Extended Bose–Hubbard model on the sodalite net at filling 1

Each site of the infinite sodalite net (the corners and edges of space-filling truncated octahedra) holds any number of bosons, n = b†b. A site has 4 neighbours.
H = −Σ_⟨ij⟩ K_ij + 2 Σ_⟨ij⟩ n_i n_j + Σ u_i, with K_ij = b_i†b_j + h.c. and u = 4n(n − 1).
Bound e, the lowest energy per site at mean density ⟨n⟩ = 1.

Bounds and percentage ranges are rounded outwards (lower ends down, upper ends up). Gaps and other percentages come from the printed numbers.

Anderson's bound writes H as a sum of overlapping cluster Hamiltonians h, each at least its lowest level. A chemical potential handles the density: replacing u by v = u − 4n shifts e by −4. Each h conserves N = Σ n, so small N can be diagonalized (levels at or near the minimum are rounded down, to certified floors). For the tail of large N, h is bounded by a sum of one-site floors, since ±K_ij ≤ n_i + n_j, and n_i n_j ≥ 0.
A bond has h = −K₁₂ + 2n₁n₂ + ¼(v₁ + v₂). On |1, 1⟩, |2, 0⟩ (symmetrized) it is [0, −2; −2, 0]. For N = 0…4 the lowest levels are 0, −2.0001, −2.0001, 0, 4. For whole n the floor is n² − 3n ≥ 2n − 6 on each end, so h ≥ 2N − 12, which is at least −2 from N = 5 on. So e ≥ 4 + 2 × (−2.0001) ≥ −0.001.

For the star of bonds around a site, let h be 0.69u − 5.39n at the centre, plus the mean of 0.31u − 3.83n − 2K + 4n n_centre over its 4 neighbours. For N = 0…8 the lowest levels are 0, −5.605, −6.932, −7.296, −7.442, −7.4764, −7.423, −7.289, −7.08, and none is below −6.787 from there to N = 25. For whole n the floor is 2.76n² − 10.15n ≥ 2n − 13.26 on the centre and 0.31n² − 1.7675n ≥ 2n − 11.445 on each of 4 tips, so h ≥ 2N − 59.04, which is at least −7.04 from N = 26 on. The stars add up to H with u replaced by u − 9.22n, so e ≥ 9.22 − 7.4764 ≥ 1.743.

Trial states bound e from above. The best Gutzwiller product of one-site states that was found has probabilities P(0), P(1), … ≈ 0.197, 0.618, 0.174, 0.011, <0.001, … with |⟨b⟩| = 0.89. From its unrounded amplitudes, on-site energy 1.6731, neighbours' interaction 4 and hopping −3.1847 give e ≤ 2.489. Products of clusters of 2 sites, holding 1/4 of the bonds, give 2.394. Those of 4 sites, holding 1/2 of the bonds, give 2.292.

In the table, a cluster's bonds first have equal weights within a class, each with its share of its ends. Then each u, n, K_ij and n_i n_j gets its own weight. The chemical potential is optimized for every entry. Sectors up to the listed N are certified one by one, on symmetric states, which hold the lowest level by Perron–Frobenius. A double star is a bond and every bond that touches it. An asterisk means that the tail's floor is reached, so a higher N could do better. Gaps from the reweighted bounds to 2.292 are relative to T = 3.26, the size of the hopping energy in the cluster product.
clusters | sites | N ≤ | states in the largest sector | e ≥ (equal) | e ≥ (reweighted) | gap | seconds
bonds | 2 | 24 | 13 | −0.001 | −0.001 | 70% | 0.06
4-rings | 4 | 13 | 84 | 1.255 | 1.255 | 32% | 0.1
stars | 5 | 26 | 1683 | 1.676 | 1.743 | 17% | 2
double stars | 8 | 24 | 71785 | 1.187* | 1.416* | 27% | 40

Once averaged over the lattice's symmetries, a state has the same ⟨n⟩, ⟨u⟩ and ⟨K⟩ throughout each class, and reweighting exploits that. The optimum of the equally weighted stars has these uncertified averages:
part | averages | its best share of the class's u or K
α: 1 site of degree 4 | ⟨n⟩ = 1.00, ⟨u⟩ = 2.08 | 0.69
β: 4 sites of degree 1 | ⟨n⟩ = 1.00, ⟨u⟩ = 1.40 | 0.31
4 bonds α–β | ⟨K⟩ = 1.77 | 1.00
After reweighting, ⟨u⟩ = 1.74 on sites and ⟨K⟩ = 1.78 on bonds. Leaving the weights of n or of u unoptimized gives 1.700 or 1.676. With all weights free, also making equivalent sites agree on every P(n) up to n = 4 adds nothing visible. At the reweighted optimum (1.743) the 5-site cluster has N = 5, and P(n) ≈ 0.206, 0.600, 0.183, 0.011, <0.001, … on a site of degree 4, against 0.206, 0.601, 0.181, 0.012, <0.001, … in the cluster product. Thus 1.743 ≤ e ≤ 2.292, and the Gutzwiller bound is too high by 6.0% to 23% of T.

With the hopping scaled by s, using reweighted stars:
s | e ≥ | Gutzwiller e ≤ | its largest |⟨b⟩|
1/4 | 3.863 | 4.000 | 0
1/2 | 3.371 | 3.835 | 0.67
3/4 | 2.606 | 3.241 | 0.83
5/4 | 0.836 | 1.663 | 0.92
3/2 | −0.097 | 0.795 | 0.94
2 | −2.003 | −1.014 | 0.96
As e is concave in s, the true hopping energy at s = 1 is at least (−2.003 − 2.292)/1 = −4.295 and at most (2.292 − 3.371)/0.5 = −2.158.